What an optimal T2′ certificate looks like

Example 1: 1,4-cyclohexadiene, in STO-3G

1,4-cyclohexadiene (C₆H₈, SMILES C1=CCC=CC1, with its heavy atoms numbered from the left). Its nuclei are fixed at these points, in Å:
C1 0 1.244 −0.66
C2 0 1.244 0.66
C3 0 0 1.492
C4 0 −1.244 0.66
C5 0 −1.244 −0.66
C6 0 0 −1.492
H7 0 2.176 −1.211
H8 0 2.176 1.211
H9 −0.877 0 2.151
H10 0.877 0 2.151
H11 0 −2.176 1.211
H12 0 −2.176 −1.211
H13 0.877 0 −2.151
H14 −0.877 0 −2.151
We keep 32 electrons in 32 localized RHF/STO-3G orbitals, and freeze 12 core electrons. Filled in Hartree–Fock: 1 = σ(C1–C2), 2 = π(C1–C2), 3 = σ(C1–C6), 4 = σ(C1–H7), 5 = σ(C2–C3), 6 = σ(C2–H8), 7 = σ(C3–C4), 8 = σ(C3–H9), 9 = σ(C3–H10), 10 = σ(C4–C5), 11 = π(C4–C5), 12 = σ(C4–H11), 13 = σ(C5–C6), 14 = σ(C5–H12), 15 = σ(C6–H13), 16 = σ(C6–H14). Empty: 17 = σ*(C1–C2), 18 = π*(C1–C2), 19 = σ*(C1–C6), 20 = σ*(C1–H7), 21 = σ*(C2–C3), 22 = σ*(C2–H8), 23 = σ*(C3–C4), 24 = σ*(C3–H9), 25 = σ*(C3–H10), 26 = σ*(C4–C5), 27 = π*(C4–C5), 28 = σ*(C4–H11), 29 = σ*(C5–C6), 30 = σ*(C5–H12), 31 = σ*(C6–H13), 32 = σ*(C6–H14).

H is the Hamiltonian in these orbitals, defined by its integrals rounded to doubles, and E₀ is its lowest singlet energy, in this finite basis and not the continuum. Energies are in millihartree, measured from the Hartree–Fock energy, rounded to −229.04069 hartree. Hartree–Fock means the solution that our iterations reach, which need not be the lowest. Bounds are proved, rounding errors included, and other numbers are only computed. The bounds are rounded outwards, and the windows between them come from the printed numbers. A solve can stop short of its optimum, usually by under 0.1 millihartree, so two solves of the same program can differ slightly.

A lower bound L comes from a semidefinite program that writes H − L as a sum of squares, plus terms that vanish at this electron number and spin. The P, Q and G conditions supply the squares O†O in which O is a sum of terms a_p a_q (P), of terms a†_p a†_q (Q), or of terms a†_p a_q and a constant (G). The T2′ condition supplies (C + u)†(C + u) + (C + v)(C + v)†, whose three-body parts cancel. Here C is a sum of cubic terms a†_p a_q a_r, and u and v are sums of single annihilators. We use the doublet part of T2′, in which C has spin ½ and is a sum of terms E_pq a_r, where E_pq = a†_p↑ a_q↑ + a†_p↓ a_q↓. The dual program minimizes the energy over one- and two-electron density matrices that give the vanishing terms a zero mean and no allowed square a negative one. No real state need have these relaxed density matrices. A square's mean is a quadratic form in its coefficients, so each condition says that this form's matrix has no negative eigenvalue. To write it, we normal-order the terms with respect to Hartree–Fock, and count distinct products of spin-orbital operators as orthonormal.

An upper bound comes from a trial state, for which we try two or more choices of orbitals and starting point, suggested by a rough solve with T2′, and keep the most promising. Apart from the bound, we compute the state's second-order perturbation correction, from a random sample of its terms if there are too many to sum. After the rough solve, each solve starts near the trial state's density matrices or from an earlier solution, so a relaxed value that hardly affects the lower bound can stay too close to the trial state's.

A selected-CI trial state of about 1 million determinants in localized orbitals gives E₀ ≤ −420.8, and second-order perturbation theory would lower its energy by 5.6. P, Q and G give E₀ ≥ −600.5, so the window between the bounds is 179.7 wide. Adding T2′ gives E₀ ≥ −431.6, a window of 10.8.

Where the energy is. The pair energy of two occupied orbitals is the mean of the terms of H that move an electron from each into the empty orbitals.
pair (a selection) | in the trial state | relaxed, with P, Q and G | relaxed, with T2′ too
1,1: σ(C1–C2), σ(C1–C2) | −7.9 | −13.2 | −8.2
1,2: σ(C1–C2), π(C1–C2) | −18.8 | −23.4 | −19.3
2,2: π(C1–C2), π(C1–C2) | −33.4 | −35.4 | −33.6
2,6: π(C1–C2), σ(C2–H8) | −3.7 | −6.1 | −3.9
3,13: σ(C1–C6), σ(C5–C6) | −3.1 | −6.3 | −3.3
5,6: σ(C2–C3), σ(C2–H8) | −2.8 | −5.5 | −3.0
5,8: σ(C2–C3), σ(C3–H9) | −3.1 | −5.9 | −3.4
7,7: σ(C3–C4), σ(C3–C4) | −12.4 | −18.1 | −12.7
7,11: σ(C3–C4), π(C4–C5) | −4.1 | −7.8 | −4.4
12,12: σ(C4–H11), σ(C4–H11) | −14.7 | −19.4 | −15.0
15,15: σ(C6–H13), σ(C6–H13) | −15.2 | −19.6 | −15.4

Where the slack is. The certificate isn't unique, since a conserved quantity such as N̂ times an annihilator can be moved between C and u and v. We move all of those out of C, which makes its coefficients traceless. A block's weight is the sum of its squared coefficients, its rank counts its orthogonal squares that weigh over 1 millihartree, and its slack is the mean of its squares in the trial state. The slacks add up to the window, apart from rounding. A spin multiplet of squares counts once in the rank, and in full in the weight. With T2′, the ranks can depend on how many squares our solver starts with, and need not be what the optimum requires. With P, Q and G alone:
block | rank | weight | slack
singlet P | 77 | 2200 | 6.95
triplet P | 31 | 5500 | 8.81
singlet Q | 87 | 3900 | 13.81
triplet Q | 28 | 2600 | 6.77
singlet G | 224 | 38000 | 111.76
triplet G | 119 | 12000 | 31.47
With T2′:
block | rank | weight | slack
singlet P | 16 | 1300 | 0.15
triplet P | 0 | under 1 | 0.00
singlet Q | 16 | 2000 | 0.20
triplet Q | 0 | under 1 | 0.00
singlet G | 19 | 3500 | 1.62
triplet G | 2 | 4.9 | 0.00
T2′ | 32 | 36000 | 8.75

Dressed annihilators. The Hartree–Fock state is annihilated by a_s if s is empty and by a†_s if s is filled. So call a_s the leading term of s, in u if s is empty and in v if it is filled. Let Z be the Gram matrix of the T2′ squares' coefficients, shared equally between the two spins, and let W be its block on the leading terms. Column s of Z W⁻¹ defines a square τ_s with the coefficient 1 on the leading term of s and 0 on the other leading terms. With no repulsion, W could be f − μ on the empty orbitals and μ − f on the filled ones, for the Fock matrix f and a Fermi level μ. The table compares them. It then gives, in thousandths, the trial state's mean of the leading term's square alone (n_s or 1 − n_s, for one spin), its mean of τ_s, and the mean of τ_s at the relaxed density matrices of P, Q and G, where a negative value is a violation. We start the solver with each W_ss near |f_ss − μ|. We stop it once the bound has settled, so a W_ss that hardly affects the bound can still be well off its optimal value.
orbital | f_ss | W_ss | leading term alone | τ_s | τ_s, relaxed
1 σ(C1–C2) | −788 | 557 | 9.2 | 0.32 | −6.0
2 π(C1–C2) | −326 | 161 | 50.7 | 0.82 | −6.7
3 σ(C1–C6) | −670 | 448 | 11.4 | 0.42 | −9.6
4 σ(C1–H7) | −628 | 446 | 10.8 | 0.24 | −5.2
5 σ(C2–C3) | −670 | 448 | 11.4 | 0.42 | −9.6
6 σ(C2–H8) | −628 | 446 | 10.8 | 0.24 | −5.2
7 σ(C3–C4) | −670 | 448 | 11.4 | 0.42 | −9.6
8 σ(C3–H9) | −616 | 442 | 11.5 | 0.29 | −6.0
9 σ(C3–H10) | −616 | 442 | 11.5 | 0.29 | −6.0
10 σ(C4–C5) | −788 | 557 | 9.2 | 0.32 | −6.0
11 π(C4–C5) | −326 | 161 | 50.7 | 0.82 | −6.7
12 σ(C4–H11) | −628 | 446 | 10.8 | 0.24 | −5.2
13 σ(C5–C6) | −670 | 448 | 11.4 | 0.42 | −9.6
14 σ(C5–H12) | −628 | 446 | 10.8 | 0.24 | −5.2
15 σ(C6–H13) | −616 | 442 | 11.5 | 0.29 | −6.0
16 σ(C6–H14) | −616 | 442 | 11.5 | 0.29 | −6.0
17 σ*(C1–C2) | 1018 | 760 | 9.4 | 0.28 | −6.8
18 π*(C1–C2) | 359 | 179 | 51.1 | 0.89 | −10.4
19 σ*(C1–C6) | 762 | 513 | 11.4 | 0.39 | −9.0
20 σ*(C1–H7) | 757 | 547 | 10.6 | 0.22 | −5.2
21 σ*(C2–C3) | 762 | 513 | 11.4 | 0.39 | −9.0
22 σ*(C2–H8) | 757 | 547 | 10.6 | 0.22 | −5.2
23 σ*(C3–C4) | 762 | 513 | 11.4 | 0.39 | −9.0
24 σ*(C3–H9) | 718 | 508 | 11.4 | 0.25 | −4.8
25 σ*(C3–H10) | 718 | 508 | 11.4 | 0.25 | −4.8
26 σ*(C4–C5) | 1018 | 760 | 9.4 | 0.28 | −6.8
27 π*(C4–C5) | 359 | 179 | 51.1 | 0.89 | −10.4
28 σ*(C4–H11) | 757 | 547 | 10.6 | 0.22 | −5.2
29 σ*(C5–C6) | 762 | 513 | 11.4 | 0.39 | −9.0
30 σ*(C5–H12) | 757 | 547 | 10.6 | 0.22 | −5.2
31 σ*(C6–H13) | 718 | 508 | 11.4 | 0.25 | −4.8
32 σ*(C6–H14) | 718 | 508 | 11.4 | 0.25 | −4.8

Off the diagonal:
orbitals (a selection) | f_st | W_st
10,13 (occupied) | −113 | 100
1,6 (occupied) | −109 | 101
5,7 (occupied) | −104 | 90
5,6 (occupied) | −103 | 94
28,30 (empty) | −86 | −77
23,29 (empty) | 78 | 69
28,29 (empty) | 76 | 68
19,26 (empty) | −61 | −54

Double excitations. If the state has the amplitude t on the excitation i↑ j↓ → a↑ b↓, then to first order τ_a needs the term −t E_bj a_i and τ_i the term t E_jb a_a, in order to vanish on it. First-order perturbation theory with the diagonal of f gives t = −(ai|bj)/Δ, where Δ = f_aa + f_bb − f_ii − f_jj. The trial state's counterpart is ⟨a†_a↑ a†_b↓ a_j↓ a_i↑⟩.
i,j → a,b (a selection) | (ai|bj) | Δ | first-order t | trial state | coefficient in τ_a | in τ_i
1,1 → 17,17: σ(C1–C2), σ(C1–C2) → σ*(C1–C2), σ*(C1–C2) | 136 | 3612 | −0.038 | −0.048 | 0.045 | −0.047
2,2 → 17,17: π(C1–C2), π(C1–C2) → σ*(C1–C2), σ*(C1–C2) | 35 | 2688 | −0.013 | −0.015 | 0.019 | −0.012
2,2 → 18,24: π(C1–C2), π(C1–C2) → π*(C1–C2), σ*(C3–H9) | 4 | 1729 | −0.002 | −0.010 | 0.007 | −0.014
2,3 → 18,19: π(C1–C2), σ(C1–C6) → π*(C1–C2), σ*(C1–C6) | 43 | 2117 | −0.020 | −0.023 | 0.023 | −0.026
2,4 → 18,20: π(C1–C2), σ(C1–H7) → π*(C1–C2), σ*(C1–H7) | 42 | 2070 | −0.020 | −0.022 | 0.021 | −0.024
3,2 → 18,19: σ(C1–C6), π(C1–C2) → π*(C1–C2), σ*(C1–C6) | 18 | 2117 | −0.009 | −0.020 | 0.018 | −0.016
3,4 → 19,20: σ(C1–C6), σ(C1–H7) → σ*(C1–C6), σ*(C1–H7) | 40 | 2817 | −0.014 | −0.016 | 0.016 | −0.016
4,2 → 18,20: σ(C1–H7), π(C1–C2) → π*(C1–C2), σ*(C1–H7) | 18 | 2070 | −0.009 | −0.021 | 0.019 | −0.016
4,4 → 18,18: σ(C1–H7), σ(C1–H7) → π*(C1–C2), π*(C1–C2) | 25 | 1974 | −0.013 | −0.009 | 0.010 | −0.009
5,5 → 21,21: σ(C2–C3), σ(C2–C3) → σ*(C2–C3), σ*(C2–C3) | 151 | 2864 | −0.053 | −0.074 | 0.067 | −0.067
5,7 → 21,23: σ(C2–C3), σ(C3–C4) → σ*(C2–C3), σ*(C3–C4) | −41 | 2864 | 0.014 | 0.018 | −0.017 | 0.017
7,5 → 21,23: σ(C3–C4), σ(C2–C3) → σ*(C2–C3), σ*(C3–C4) | −14 | 2864 | 0.005 | 0.011 | −0.009 | 0.009
7,10 → 23,26: σ(C3–C4), σ(C4–C5) → σ*(C3–C4), σ*(C4–C5) | −36 | 3238 | 0.011 | 0.013 | −0.013 | 0.013
8,9 → 24,25: σ(C3–H9), σ(C3–H10) → σ*(C3–H9), σ*(C3–H10) | 43 | 2668 | −0.016 | −0.018 | 0.016 | −0.014
9,9 → 25,25: σ(C3–H10), σ(C3–H10) → σ*(C3–H10), σ*(C3–H10) | 162 | 2668 | −0.061 | −0.090 | 0.079 | −0.072
10,11 → 26,27: σ(C4–C5), π(C4–C5) → σ*(C4–C5), π*(C4–C5) | 118 | 2491 | −0.047 | −0.051 | 0.054 | −0.056
10,12 → 26,28: σ(C4–C5), σ(C4–H11) → σ*(C4–C5), σ*(C4–H11) | 37 | 3191 | −0.012 | −0.013 | 0.012 | −0.012
11,10 → 26,27: π(C4–C5), σ(C4–C5) → σ*(C4–C5), π*(C4–C5) | 29 | 2491 | −0.012 | −0.026 | 0.018 | −0.026
11,11 → 27,27: π(C4–C5), π(C4–C5) → π*(C4–C5), π*(C4–C5) | 168 | 1370 | −0.123 | −0.190 | 0.171 | −0.195
13,16 → 29,32: σ(C5–C6), σ(C6–H14) → σ*(C5–C6), σ*(C6–H14) | −42 | 2766 | 0.015 | 0.018 | −0.017 | 0.016
14,14 → 30,30: σ(C5–H12), σ(C5–H12) → σ*(C5–H12), σ*(C5–H12) | 162 | 2770 | −0.058 | −0.086 | 0.071 | −0.068
16,13 → 29,32: σ(C6–H14), σ(C5–C6) → σ*(C5–C6), σ*(C6–H14) | −15 | 2766 | 0.005 | 0.012 | −0.010 | 0.009
16,15 → 31,32: σ(C6–H14), σ(C6–H13) → σ*(C6–H13), σ*(C6–H14) | 16 | 2668 | −0.006 | −0.013 | 0.011 | −0.010

Other terms. These are the largest coefficients of E_pq a_r in some of the τ_s. Before each we give the integral (sr|pq), to which its product with a†_s contributes.

τ_4, led by σ(C1–H7):
p,q,r | (sr|pq) | coefficient
20,20,4: σ*(C1–H7), σ*(C1–H7), σ(C1–H7) | 657 | −0.17
4,4,4: σ(C1–H7), σ(C1–H7), σ(C1–H7) | 694 | −0.09
4,20,20: σ(C1–H7), σ*(C1–H7), σ*(C1–H7) | 162 | −0.07
4,4,20: σ(C1–H7), σ(C1–H7), σ*(C1–H7) | −6 | 0.07
4,20,4: σ(C1–H7), σ*(C1–H7), σ(C1–H7) | −6 | 0.06
20,20,20: σ*(C1–H7), σ*(C1–H7), σ*(C1–H7) | −14 | 0.06
20,4,20: σ*(C1–H7), σ(C1–H7), σ*(C1–H7) | 162 | −0.05
17,17,20: σ*(C1–C2), σ*(C1–C2), σ*(C1–H7) | 110 | −0.05

τ_20, led by σ*(C1–H7):
p,q,r | (sr|pq) | coefficient
4,4,20: σ(C1–H7), σ(C1–H7), σ*(C1–H7) | 657 | 0.14
20,4,4: σ*(C1–H7), σ(C1–H7), σ(C1–H7) | 162 | 0.07
20,20,20: σ*(C1–H7), σ*(C1–H7), σ*(C1–H7) | 671 | 0.07
20,4,20: σ*(C1–H7), σ(C1–H7), σ*(C1–H7) | −14 | −0.06
20,20,4: σ*(C1–H7), σ*(C1–H7), σ(C1–H7) | −14 | −0.06
4,4,4: σ(C1–H7), σ(C1–H7), σ(C1–H7) | −6 | −0.05
1,1,4: σ(C1–C2), σ(C1–C2), σ(C1–H7) | 102 | 0.04
4,20,4: σ(C1–H7), σ*(C1–H7), σ(C1–H7) | 162 | 0.04

τ_24, led by σ*(C3–H9):
p,q,r | (sr|pq) | coefficient
8,8,24: σ(C3–H9), σ(C3–H9), σ*(C3–H9) | 648 | 0.13
24,24,24: σ*(C3–H9), σ*(C3–H9), σ*(C3–H9) | 659 | 0.09
24,8,8: σ*(C3–H9), σ(C3–H9), σ(C3–H9) | 162 | 0.08
24,8,24: σ*(C3–H9), σ(C3–H9), σ*(C3–H9) | −16 | −0.06
8,24,8: σ(C3–H9), σ*(C3–H9), σ(C3–H9) | 162 | 0.05
8,8,8: σ(C3–H9), σ(C3–H9), σ(C3–H9) | −11 | −0.05
24,24,8: σ*(C3–H9), σ*(C3–H9), σ(C3–H9) | −16 | −0.05
21,21,8: σ*(C2–C3), σ*(C2–C3), σ(C3–H9) | 104 | 0.04

How the squares rebuild H. The term a†_s↑ a†_p↓ a_q↓ a_r↑ has the coefficient (sr|pq) in H. The T2′ squares supply it through products of a cubic term with a single operator from u or v, which can carry any of the four indices, and through products of two cubic terms. Up to rounding, the parts in each row add up to the integral.
integral (a selection) | value | single s | single r | single p | single q | two cubic terms | P | Q and G
(1,2|1,2) | 73 | 19 | 4 | 19 | 4 | 7 | 0 | 20
(1,2|17,18) | 54 | 17 | 8 | 13 | 9 | 6 | 0 | 0
(2,18|2,18) | 168 | 32 | 30 | 32 | 30 | 5 | 3 | 36
(3,18|19,18) | 21 | 11 | 3 | 3 | 3 | 0 | 0 | 0
(7,11|7,27) | 20 | 7 | 0 | 8 | 3 | 1 | 0 | 2
(9,25|9,25) | 162 | 30 | 40 | 30 | 40 | −22 | 10 | 34
(11,12|27,12) | 21 | 0 | 6 | 4 | 8 | 1 | 0 | 3
(12,27|28,27) | 20 | 10 | 5 | 2 | 3 | 1 | 0 | 0
(26,27|26,27) | 47 | 13 | 1 | 13 | 1 | 3 | 14 | 1
(26,28|26,28) | 25 | 1 | −4 | 1 | −4 | −3 | 35 | 1

Example 2: the molecule C₆H₁₀ (SMILES C=C=CC(C)C) with its C6–H14, C6–H15 and C6–H16 bonds stretched to 1.25 Å, in STO-3G

The definitions and methods carry over from above, with every symbol now referring to this example.

The molecule C₆H₁₀ (SMILES C=C=CC(C)C, with its heavy atoms numbered from the left), with its C6–H14, C6–H15 and C6–H16 bonds stretched from 1.09 to 1.25 Å. Its nuclei are fixed at these points, in Å:
C1 −0.251 0.002 2.843
C2 0.186 −0.001 1.625
C3 0.599 −0.003 0.397
C4 −0.311 −0.004 −0.805
C5 −0.066 −1.263 −1.637
C6 −0.064 1.252 −1.641
H7 −0.437 0.919 3.379
H8 −0.439 −0.914 3.382
H9 1.66 −0.004 0.179
H10 −1.35 −0.003 −0.458
H11 0.962 −1.289 −1.992
H12 −0.729 −1.282 −2.5
H13 −0.248 −2.155 −1.041
H14 −0.825 1.272 −2.632
H15 −0.271 2.279 −0.96
H16 1.117 1.278 −2.049
We keep 34 electrons in 34 localized RHF/STO-3G orbitals, and freeze 12 core electrons. Filled in Hartree–Fock: 1 = σ(C1–C2), 2 = π(C1–C2), 3 = σ(C1–H7), 4 = σ(C1–H8), 5 = σ(C2–C3), 6 = πy(C2–C3), 7 = σ(C3–C4), 8 = σ(C3–H9), 9 = σ(C4–C5), 10 = σ(C4–C6), 11 = σ(C4–H10), 12 = σ(C5–H11), 13 = σ(C5–H12), 14 = σ(C5–H13), 15 = σ(C6–H14), 16 = σ(C6–H15), 17 = σ(C6–H16). Empty: 18 = σ*(C1–C2), 19 = π*(C1–C2), 20 = σ*(C1–H7), 21 = σ*(C1–H8), 22 = σ*(C2–C3), 23 = πy*(C2–C3), 24 = σ*(C3–C4), 25 = σ*(C3–H9), 26 = σ*(C4–C5), 27 = σ*(C4–C6), 28 = σ*(C4–H10), 29 = σ*(C5–H11), 30 = σ*(C5–H12), 31 = σ*(C5–H13), 32 = σ*(C6–H14), 33 = σ*(C6–H15), 34 = σ*(C6–H16).

Energies are in millihartree, measured from the Hartree–Fock energy, rounded to −230.11321 hartree.

A selected-CI trial state of about 1 million determinants in localized orbitals gives E₀ ≤ −451.6, and second-order perturbation theory would lower its energy by 5.8. P, Q and G give E₀ ≥ −626.0, so the window between the bounds is 174.4 wide. Adding T2′ gives E₀ ≥ −462.6, a window of 11.0.

Where the energy is.
pair (a selection) | in the trial state | relaxed, with P, Q and G | relaxed, with T2′ too
1,2: σ(C1–C2), π(C1–C2) | −18.2 | −23.0 | −18.7
2,2: π(C1–C2), π(C1–C2) | −31.4 | −33.3 | −31.7
5,6: σ(C2–C3), πy(C2–C3) | −18.2 | −23.1 | −18.7
6,6: πy(C2–C3), πy(C2–C3) | −30.7 | −33.1 | −31.1
8,8: σ(C3–H9), σ(C3–H9) | −14.5 | −19.4 | −14.7
10,10: σ(C4–C6), σ(C4–C6) | −13.2 | −19.3 | −13.5
11,11: σ(C4–H10), σ(C4–H10) | −15.3 | −19.9 | −15.6
16,16: σ(C6–H15), σ(C6–H15) | −20.9 | −24.9 | −21.2

Where the slack is. With P, Q and G alone:
block | rank | weight | slack
singlet P | 72 | 2500 | 7.73
triplet P | 28 | 5300 | 8.34
singlet Q | 80 | 4000 | 14.13
triplet Q | 26 | 2700 | 6.36
singlet G | 203 | 40000 | 107.21
triplet G | 116 | 12000 | 30.50
With T2′:
block | rank | weight | slack
singlet P | 21 | 1400 | 0.17
triplet P | 0 | under 1 | 0.00
singlet Q | 17 | 2100 | 0.23
triplet Q | 0 | under 1 | 0.00
singlet G | 21 | 3500 | 1.73
triplet G | 8 | 140 | 0.03
T2′ | 34 | 37000 | 8.72

Dressed annihilators.
orbital | f_ss | W_ss | leading term alone | τ_s | τ_s, relaxed
1 σ(C1–C2) | −829 | 579 | 9.3 | 0.29 | −6.1
2 π(C1–C2) | −336 | 152 | 48.2 | 0.93 | −8.0
3 σ(C1–H7) | −634 | 441 | 10.9 | 0.24 | −5.6
4 σ(C1–H8) | −634 | 441 | 10.9 | 0.24 | −5.6
5 σ(C2–C3) | −830 | 575 | 9.5 | 0.33 | −6.8
6 πy(C2–C3) | −340 | 150 | 47.3 | 1.03 | −8.6
7 σ(C3–C4) | −669 | 430 | 12.3 | 0.55 | −11.9
8 σ(C3–H9) | −636 | 430 | 11.1 | 0.30 | −6.5
9 σ(C4–C5) | −650 | 428 | 12.3 | 0.44 | −9.3
10 σ(C4–C6) | −657 | 431 | 12.5 | 0.46 | −10.2
11 σ(C4–H10) | −618 | 419 | 11.4 | 0.28 | −5.7
12 σ(C5–H11) | −619 | 430 | 10.7 | 0.19 | −3.7
13 σ(C5–H12) | −619 | 435 | 10.7 | 0.20 | −3.9
14 σ(C5–H13) | −618 | 432 | 10.7 | 0.19 | −3.7
15 σ(C6–H14) | −552 | 376 | 17.7 | 0.27 | −5.4
16 σ(C6–H15) | −551 | 373 | 17.7 | 0.25 | −5.2
17 σ(C6–H16) | −552 | 371 | 17.7 | 0.25 | −5.2
18 σ*(C1–C2) | 1049 | 797 | 9.6 | 0.26 | −6.0
19 π*(C1–C2) | 380 | 210 | 48.0 | 0.86 | −10.8
20 σ*(C1–H7) | 747 | 541 | 10.9 | 0.23 | −4.8
21 σ*(C1–H8) | 746 | 540 | 10.9 | 0.23 | −4.8
22 σ*(C2–C3) | 1055 | 799 | 9.6 | 0.29 | −6.6
23 πy*(C2–C3) | 391 | 214 | 47.3 | 0.99 | −13.0
24 σ*(C3–C4) | 743 | 500 | 12.3 | 0.49 | −9.9
25 σ*(C3–H9) | 745 | 536 | 11.2 | 0.27 | −5.7
26 σ*(C4–C5) | 707 | 482 | 12.1 | 0.39 | −8.1
27 σ*(C4–C6) | 709 | 482 | 12.2 | 0.41 | −9.1
28 σ*(C4–H10) | 726 | 523 | 11.2 | 0.25 | −4.9
29 σ*(C5–H11) | 729 | 539 | 10.7 | 0.17 | −4.0
30 σ*(C5–H12) | 728 | 541 | 10.7 | 0.18 | −3.9
31 σ*(C5–H13) | 729 | 540 | 10.7 | 0.18 | −3.9
32 σ*(C6–H14) | 579 | 401 | 17.8 | 0.27 | −5.8
33 σ*(C6–H15) | 580 | 400 | 17.8 | 0.26 | −5.8
34 σ*(C6–H16) | 579 | 398 | 17.8 | 0.25 | −5.9

Off the diagonal:
orbitals (a selection) | f_st | W_st
5,8 (occupied) | −111 | 103
5,7 (occupied) | −110 | 98
1,4 (occupied) | −110 | 100
7,10 (occupied) | −103 | 90
18,22 (empty) | 276 | 251
19,25 (empty) | 114 | 97
20,23 (empty) | −113 | −97
19,24 (empty) | −109 | −94

Double excitations.
i,j → a,b (a selection) | (ai|bj) | Δ | first-order t | trial state | coefficient in τ_a | in τ_i
1,1 → 18,18: σ(C1–C2), σ(C1–C2) → σ*(C1–C2), σ*(C1–C2) | 133 | 3756 | −0.035 | −0.046 | 0.043 | −0.043
1,2 → 18,19: σ(C1–C2), π(C1–C2) → σ*(C1–C2), π*(C1–C2) | 116 | 2594 | −0.045 | −0.050 | 0.051 | −0.054
2,1 → 18,19: π(C1–C2), σ(C1–C2) → σ*(C1–C2), π*(C1–C2) | 30 | 2594 | −0.012 | −0.026 | 0.017 | −0.026
2,2 → 19,19: π(C1–C2), π(C1–C2) → π*(C1–C2), π*(C1–C2) | 164 | 1432 | −0.115 | −0.180 | 0.154 | −0.187
2,2 → 19,25: π(C1–C2), π(C1–C2) → π*(C1–C2), σ*(C3–H9) | −9 | 1797 | 0.005 | 0.021 | −0.014 | 0.025
2,4 → 19,21: π(C1–C2), σ(C1–H8) → π*(C1–C2), σ*(C1–H8) | 41 | 2096 | −0.020 | −0.021 | 0.020 | −0.023
2,6 → 19,23: π(C1–C2), πy(C2–C3) → π*(C1–C2), πy*(C2–C3) | −31 | 1447 | 0.021 | 0.025 | −0.023 | 0.028
4,2 → 19,21: σ(C1–H8), π(C1–C2) → π*(C1–C2), σ*(C1–H8) | 18 | 2096 | −0.009 | −0.021 | 0.019 | −0.016
4,4 → 21,21: σ(C1–H8), σ(C1–H8) → σ*(C1–H8), σ*(C1–H8) | 160 | 2760 | −0.058 | −0.086 | 0.073 | −0.068
5,5 → 22,22: σ(C2–C3), σ(C2–C3) → σ*(C2–C3), σ*(C2–C3) | 134 | 3770 | −0.036 | −0.046 | 0.043 | −0.043
5,6 → 22,23: σ(C2–C3), πy(C2–C3) → σ*(C2–C3), πy*(C2–C3) | 116 | 2616 | −0.044 | −0.050 | 0.051 | −0.053
6,2 → 19,23: πy(C2–C3), π(C1–C2) → π*(C1–C2), πy*(C2–C3) | −9 | 1447 | 0.006 | 0.030 | −0.022 | 0.027
6,5 → 22,23: πy(C2–C3), σ(C2–C3) → σ*(C2–C3), πy*(C2–C3) | 31 | 2616 | −0.012 | −0.026 | 0.017 | −0.026
6,6 → 23,23: πy(C2–C3), πy(C2–C3) → πy*(C2–C3), πy*(C2–C3) | 163 | 1462 | −0.111 | −0.176 | 0.159 | −0.184
6,7 → 23,24: πy(C2–C3), σ(C3–C4) → πy*(C2–C3), σ*(C3–C4) | −42 | 2143 | 0.020 | 0.023 | −0.022 | 0.025
6,8 → 23,25: πy(C2–C3), σ(C3–H9) → πy*(C2–C3), σ*(C3–H9) | −41 | 2112 | 0.019 | 0.021 | −0.020 | 0.023
7,7 → 24,24: σ(C3–C4), σ(C3–C4) → σ*(C3–C4), σ*(C3–C4) | 150 | 2824 | −0.053 | −0.075 | 0.069 | −0.067
8,6 → 23,25: σ(C3–H9), πy(C2–C3) → πy*(C2–C3), σ*(C3–H9) | −18 | 2112 | 0.009 | 0.020 | −0.019 | 0.016
9,9 → 26,26: σ(C4–C5), σ(C4–C5) → σ*(C4–C5), σ*(C4–C5) | 153 | 2714 | −0.056 | −0.080 | 0.072 | −0.070
10,10 → 27,27: σ(C4–C6), σ(C4–C6) → σ*(C4–C6), σ*(C4–C6) | 152 | 2732 | −0.056 | −0.078 | 0.071 | −0.069
11,11 → 28,28: σ(C4–H10), σ(C4–H10) → σ*(C4–H10), σ*(C4–H10) | 164 | 2688 | −0.061 | −0.089 | 0.078 | −0.074
16,16 → 33,33: σ(C6–H15), σ(C6–H15) → σ*(C6–H15), σ*(C6–H15) | 173 | 2262 | −0.076 | −0.118 | 0.097 | −0.097
16,17 → 33,34: σ(C6–H15), σ(C6–H16) → σ*(C6–H15), σ*(C6–H16) | 46 | 2262 | −0.020 | −0.022 | 0.018 | −0.019

Other terms.

τ_16, led by σ(C6–H15):
p,q,r | (sr|pq) | coefficient
33,33,16: σ*(C6–H15), σ*(C6–H15), σ(C6–H15) | 627 | −0.19
16,16,16: σ(C6–H15), σ(C6–H15), σ(C6–H15) | 661 | −0.13
16,33,33: σ(C6–H15), σ*(C6–H15), σ*(C6–H15) | 173 | −0.10
33,16,33: σ*(C6–H15), σ(C6–H15), σ*(C6–H15) | 173 | −0.08
34,34,33: σ*(C6–H16), σ*(C6–H16), σ*(C6–H15) | 105 | −0.07
32,32,33: σ*(C6–H14), σ*(C6–H14), σ*(C6–H15) | 105 | −0.07
16,33,16: σ(C6–H15), σ*(C6–H15), σ(C6–H15) | −9 | 0.06
27,27,33: σ*(C4–C6), σ*(C4–C6), σ*(C6–H15) | 107 | −0.06

τ_19, led by π*(C1–C2):
p,q,r | (sr|pq) | coefficient
2,2,19: π(C1–C2), π(C1–C2), π*(C1–C2) | 509 | 0.20
3,3,2: σ(C1–H7), σ(C1–H7), π(C1–C2) | 116 | 0.18
4,4,2: σ(C1–H8), σ(C1–H8), π(C1–C2) | 116 | 0.18
20,20,2: σ*(C1–H7), σ*(C1–H7), π(C1–C2) | 117 | 0.17
21,21,2: σ*(C1–H8), σ*(C1–H8), π(C1–C2) | 117 | 0.17
19,2,2: π*(C1–C2), π(C1–C2), π(C1–C2) | 164 | 0.15
2,19,2: π(C1–C2), π*(C1–C2), π(C1–C2) | 164 | 0.14
5,5,2: σ(C2–C3), σ(C2–C3), π(C1–C2) | −141 | −0.14

τ_24, led by σ*(C3–C4):
p,q,r | (sr|pq) | coefficient
22,22,7: σ*(C2–C3), σ*(C2–C3), σ(C3–C4) | 113 | 0.10
5,5,7: σ(C2–C3), σ(C2–C3), σ(C3–C4) | 99 | 0.09
6,6,7: πy(C2–C3), πy(C2–C3), σ(C3–C4) | 88 | 0.08
23,23,7: πy*(C2–C3), πy*(C2–C3), σ(C3–C4) | 87 | 0.08
28,28,7: σ*(C4–H10), σ*(C4–H10), σ(C3–C4) | −103 | −0.08
11,11,7: σ(C4–H10), σ(C4–H10), σ(C3–C4) | −94 | −0.08
27,27,7: σ*(C4–C6), σ*(C4–C6), σ(C3–C4) | −101 | −0.08
26,26,7: σ*(C4–C5), σ*(C4–C5), σ(C3–C4) | −101 | −0.08

How the squares rebuild H.
integral (a selection) | value | single s | single r | single p | single q | two cubic terms | P | Q and G
(1,2|1,2) | 76 | 15 | 3 | 15 | 3 | 7 | 0 | 32
(1,2|18,19) | 57 | 17 | 7 | 15 | 12 | 6 | 0 | 0
(2,5|19,5) | −27 | 1 | −8 | −3 | −14 | −2 | 0 | −1
(5,6|5,6) | 76 | 15 | 3 | 15 | 3 | 7 | 0 | 31
(5,6|22,23) | 57 | 17 | 8 | 15 | 12 | 6 | 0 | 0
(5,19|22,19) | 29 | 19 | 4 | 3 | 3 | 0 | 0 | 0
(11,28|11,28) | 164 | 29 | 41 | 29 | 41 | −20 | 9 | 36
(17,34|17,34) | 173 | 34 | 39 | 34 | 39 | −26 | 11 | 42
(18,19|18,19) | 50 | 13 | 2 | 13 | 2 | 4 | 15 | 1
(22,23|22,23) | 50 | 14 | 2 | 14 | 2 | 3 | 14 | 1